Particular solutions in a notched heptagon

The vertices are A(0, 0), B(5, 0), C(6, 2), D(3, 3), E(1, 3), F(0, 2) and G(2, 2), anticlockwise. Enclose the lowest eigenvalues of the continuum −∇² with hard walls.

Bounds are rounded outwards (lower ones down, upper ones up), and the relative error ε is rounded up.

In polar coordinates about a corner, with θ = 0 on the next side and continuous across the polygon, write [ν] = J_ν(1.4r) sin νθ. If ν is a multiple of 180°/angle, this vanishes on both adjacent sides. The sum u of the terms below solves −∇²u = 1.4²u exactly, and is fitted to be small on the walls. Every fit starts from an accurate finite-element estimate of the level.

corner | angle | terms | r, θ at (3.5, 1.5) | value there
A | 45° | −1.32[4] | 3.808, 23.2° | −0.5269
B | 116.57° | 2.25[1.544] − 0.64[3.088] | 2.121, 71.6° | 1.1476
C | 81.87° | −0.53[2.199] | 2.550, 29.7° | −0.2233
D | 161.57° | 0.62[1.114] − 0.01[2.228] + 0.65[3.342] | 1.581, 108.4° | 0.3025
E | 135° | −0.45[4/3] + 0.28[8/3] − 0.06[4] | 2.915, 104.0° | −0.1593
F | 45° | 0.36[4] | 3.536, −8.1° | −0.0752
G | 315° | 0.76[4/7] + 0.48[8/7] + 0.14[12/7] − 0.06[16/7] − 0.46[20/7] − 0.3[24/7] | 1.581, 116.6° | 0.5326

side | u at its midpoint, corner by corner | proved bound on its size along the side
AB | 0.042 − 0.331 + 0.068 − 0.053 + 0.304 = 0.030 | 0.038
BC | 0.0543 + 0.2124 + 0.0889 + 0.0148 − 0.3686 = 0.0018 | 0.011
CD | −0.1222 + 0.4546 − 0.0252 + 0.0472 − 0.3457 = 0.0087 | 0.018
DE | 0.369 − 0.613 + 0.011 + 0.052 + 0.197 = 0.016 | 0.022
EF | 0.2016 − 0.3770 + 0.0602 + 0.1540 − 0.0275 = 0.0113 | 0.013
FG | 0.1899 − 0.4329 + 0.1062 + 0.2700 − 0.1434 = −0.0102 | 0.020
GA | −0.166 + 0.147 + 0.124 − 0.107 = −0.002 | 0.022

On the disc of radius 1.25 about (3.5, 1.5), the angular mean of u is 0.998 J₀(1.4r), whose square integrates to 0.998²π×1.25²(J₀² + J₁²), with J₀ = 0.369 and J₁ = 0.580 at the rim. So ‖u‖ ≥ 1.52. Then ε = (wall maximum)√area/‖u‖ ≤ 0.038√13/1.52 ≤ 0.091, and Moler–Payne puts a level between 1.4²/(1 ± ε), in [1.79, 2.16]. It is λ₁, since finite elements prove λ₂ ≥ 3.88. Longer sums, with the wavenumber refitted, give:

terms | relative error ε | lower | upper | time
24 | 0.0084 | 1.951 | 1.985 | 0.4 s
32 | 0.0043 | 1.959 | 1.976 | 0.5 s
40 | 0.00023 | 1.96701 | 1.96792 | 0.6 s
48 | 0.00011 | 1.96725 | 1.96769 | 0.7 s

With one corner left out and all 40 terms placed at the others, ε is 0.75 without G (ν = 4/7), 0.027 without D (ν = 1.114), 0.016 without B (ν = 1.544), 0.0014 without E (ν = 4/3), 0.0012 without C (ν = 2.199), 0.00036 without F (ν = 4) and 0.00027 without A (ν = 4).

Higher levels are enclosed in the same way, and numbered by finite-element bounds on their neighbours.

level | the one before ≤ | the next ≥ | ε, 48 terms | enclosure
2 | 1.97 | 5.40 | 0.00031 | 3.9234 to 3.9259
3 | 3.93 | 6.65 | 0.00027 | 5.4709 to 5.4739
4 | 5.48 | 7.87 | 0.00041 | 6.7526 to 6.7582